A strict-correlation bound on the ground state of three electrons hopping on 5 sites in a row

A finite lattice model has three spin-polarized electrons, at most one per site. The sites are at A 0, B 1, C 2, D 3, E 4. The Coulomb pair energy 36/r is rounded to w = 36, 18, 12, 9 at distances r = 1, 2, 3, 4. A neutralizing background, −(3/5)Σ_j w_ij, gives the rounded site energies v = A −45, B −61, C −65, D −61, E −45. With n_i counting the particles on site i, the Hamiltonian is Ĥ = T + Σ v_i n_i + W, where W is the total repulsion and T hops with amplitude −t = −3 along the bonds AB, BC, CD, DE. E₀ is its lowest eigenvalue.

Bounds are rounded outwards (lower ones down, upper ones up). Gaps come from the printed numbers.

The pair energies are
   B  C  D  E
A 36 18 12  9
B    36 18 12
C       36 18
D          36

Upper bounds. Without hopping, the best configuration (list of occupied sites) is ACE, with repulsion 18 + 9 + 18 = 45 and site energy −155, so E₀ ≤ −110. A trial vector from diagonalizing 10 states gives E₀ ≤ −113.747, with ⟨n⟩ = A 0.84, B 0.20, C 0.93, D 0.20, E 0.84 (rounding makes them total 3.01). Gaps are relative to the 3.747 that hopping gains.

Lower bounds. For any potential u, Ĥ = (T + Σ (v_i + u_i) n_i) + (W − Σ u_i n_i). The first part describes free fermions, and is at least the sum of its lowest filled levels, which are rounded down here. The second is classical, and is at least its minimum over the 10 configurations.
1. Take u = 0. The filled levels sum to −67.808 − 61.545 − 58.767 = −188.120. The classical minimum is 45, at ACE. So E₀ ≥ −143.120 (gap 784%).
2. Take u = −v, which leaves bare hopping. The filled levels sum to −5.197 − 3.000 + 0.000 = −8.197. The classical minimum is 45 − 155 = −110, at ACE. So E₀ ≥ −118.197 (gap 119%).
3. Take the mean field of the trial occupations, Σ_{j≠i} w_ij ⟨n_j⟩, rounded and shifted: u = (0, 43, 11, 43, 0). The filled levels sum to −54.507 − 45.330 − 45.307 = −145.144. The classical minimum is 66 − 86 = −20, at ABD (tied with BDE). So E₀ ≥ −165.144 (gap 1372%).
4. Maximize over u, which is Kohn–Sham theory with the strictly correlated functional, and round: u = (0, 21, 21, 21, 0). The filled levels sum to −47.845 − 46.406 − 44.627 = −138.878. The classical minimum is 66 − 42 = 24, at ABD (tied with ACD, ACE, BCE and BDE). So E₀ ≥ −114.878 (gap 30%).

Before u is rounded, mixtures of the free ground states and of the classical minima share one density, A 0.87, B 0.24, C 0.78, D 0.24, E 0.87 (uncertified). The determinant of the filled levels is itself a trial state, with energy at most −112.5. The gap of 1.131 has two sources: the trial vector lies 0.598 above step 4's sum of levels and 0.533 above its classical minimum. Eight of the vector's likeliest configurations are
configuration | repulsion W | Σu | W − Σu above its minimum | probability
ACE | 18 + 9 + 18 = 45 | 21 | 0 | 0.6506
ACD | 18 + 12 + 36 = 66 | 42 | 0 | 0.1316
BCE | 36 + 12 + 18 = 66 | 42 | 0 | 0.1316
ABE | 36 + 9 + 12 = 57 | 21 | 12 | 0.0199
ADE | 12 + 9 + 36 = 57 | 21 | 12 | 0.0199
BCD | 36 + 18 + 36 = 90 | 63 | 3 | 0.0169
ABD | 36 + 12 + 18 = 66 | 42 | 0 | 0.0147
BDE | 18 + 12 + 36 = 66 | 42 | 0 | 0.0147

Changing the hopping, with u optimized anew and each gap relative to that hopping's gain:
t | E₀ ≥, with u = 0 | E₀ ≥, best u | E₀ ≤ | gap
1 | −142.2 | −110.802 | −110.507 | 58%
2 | −142.5 | −112.63 | −111.86 | 41%
3 | −143.2 | −114.878 | −113.747 | 30%
8 | −149.6 | −127.75 | −125.83 | 12%
20 | −177.3 | −160.21 | −157.83 | 5.0%
80 | −338.7 | −323.96 | −321.28 | 1.3%